An electron in an orthorhombic nanocrystal with 12 facets

In nm, the crystal is cut out by x + y ≤ 5, x + z ≤ 3 and y + z ≤ 4, with their images under all sign changes. Bound the lowest eigenvalue λ of the continuum −∇² with hard walls, and the confinement energy 38.1λ/m meV for an effective mass of m = 0.2 electron masses.

Bounds are rounded outwards (lower ones down, upper ones up). Gaps, percentages and energies in meV come from the printed bounds.

facet | copies | corners | area | distance from (0, 0, 0) | copies×area/distance
x + y = 5 | 4 | (2, 3, −1), (1, 4, 0), (2, 3, 1), (3, 2, 0) | 2√2 | 5√2/2 | 16/5
x + z = 3 | 4 | (2, −3, 1), (3, −2, 0), (3, 2, 0), (2, 3, 1), (0, 1, 3), (0, −1, 3) | 13√2 | 3√2/2 | 104/3
y + z = 4 | 4 | (−1, 4, 0), (−2, 3, 1), (0, 1, 3), (2, 3, 1), (1, 4, 0) | 7√2 | 2√2 | 14

The volume is 40/3 + 52 + 112/3 = 308/3, and a ball of that volume has a lower level (Faber–Krahn), so λ ≥ 1.169. A trial state that is constant on scaled copies of the surface gives λ ≤ π²Σ(area/distance)/(3×volume) ≈ π²×51.8667/(3×102.667), at most 1.663.

The section at height z or −z has the area S = 40 − 12z − 4z² for 0 ≤ z ≤ 1 and 48 − 28z + 4z² for 1 ≤ z ≤ 3. By Faber–Krahn in the plane it costs at least V = (2.4048255…)²π/S, so the lowest level of −f″ + Vf is a lower bound. With each slab's least V, integrate −f″ + Vf = 1.02f downwards from f(3) = 0:

down to z | largest S | V ≥ | −f′/f
2.8 | 0.9600 | 18.9 | 6.14
2.6 | 2.240 | 8.11 | 3.50
2.4 | 3.840 | 4.73 | 2.52
2.2 | 5.760 | 3.15 | 1.97
2 | 8.000 | 2.27 | 1.60
1.8 | 10.56 | 1.72 | 1.32
1.6 | 13.44 | 1.35 | 1.10
1.4 | 16.64 | 1.09 | 0.911
1.2 | 20.16 | 0.901 | 0.750
1 | 24.00 | 0.757 | 0.606
0.8 | 27.84 | 0.652 | 0.474
0.6 | 31.36 | 0.579 | 0.352
0.4 | 34.56 | 0.525 | 0.236
0.2 | 37.44 | 0.485 | 0.122
0 | 40.00 | 0.454 | 0.0079

With no node and f still growing at the middle, λ ≥ 1.02. Among states even under x → −x, y → −y and z → −z, Liu's Crouzeix–Raviart bound (10332 faces) puts the first two levels above 1.30 and 2.96. Given the second, Lehmann–Goerisch turns each Ritz upper bound into a lower one, here with polynomials on 61 tetrahedra:

degree | functions | lower | upper | gap/upper | time
2 | 90 | 1.367 | 1.390 | 1.7% | 20 ms
3 | 292 | 1.37688 | 1.37744 | 0.041% | 40 ms
4 | 680 | 1.377117 | 1.377193 | 0.0055% | 90 ms
6 | 2258 | 1.3771536 | 1.3771612 | 0.00055% | 0.4 s

With 1.3771536 ≤ λ ≤ 1.3771612, the energy is 262.347 to 262.350 meV, of which Faber–Krahn proves 85% and the slices 74%. The lowest level that is odd under x → −x lies in [2.99600, 2.99673], by the same method, so it is 308.38 to 308.53 meV higher. The lowest level that is odd under y → −y lies in [2.17054, 2.17084], by the same method, so it is 151.13 to 151.20 meV higher. The lowest level that is odd under z → −z lies in [3.14168, 3.14228], by the same method, so it is 336.14 to 336.26 meV higher.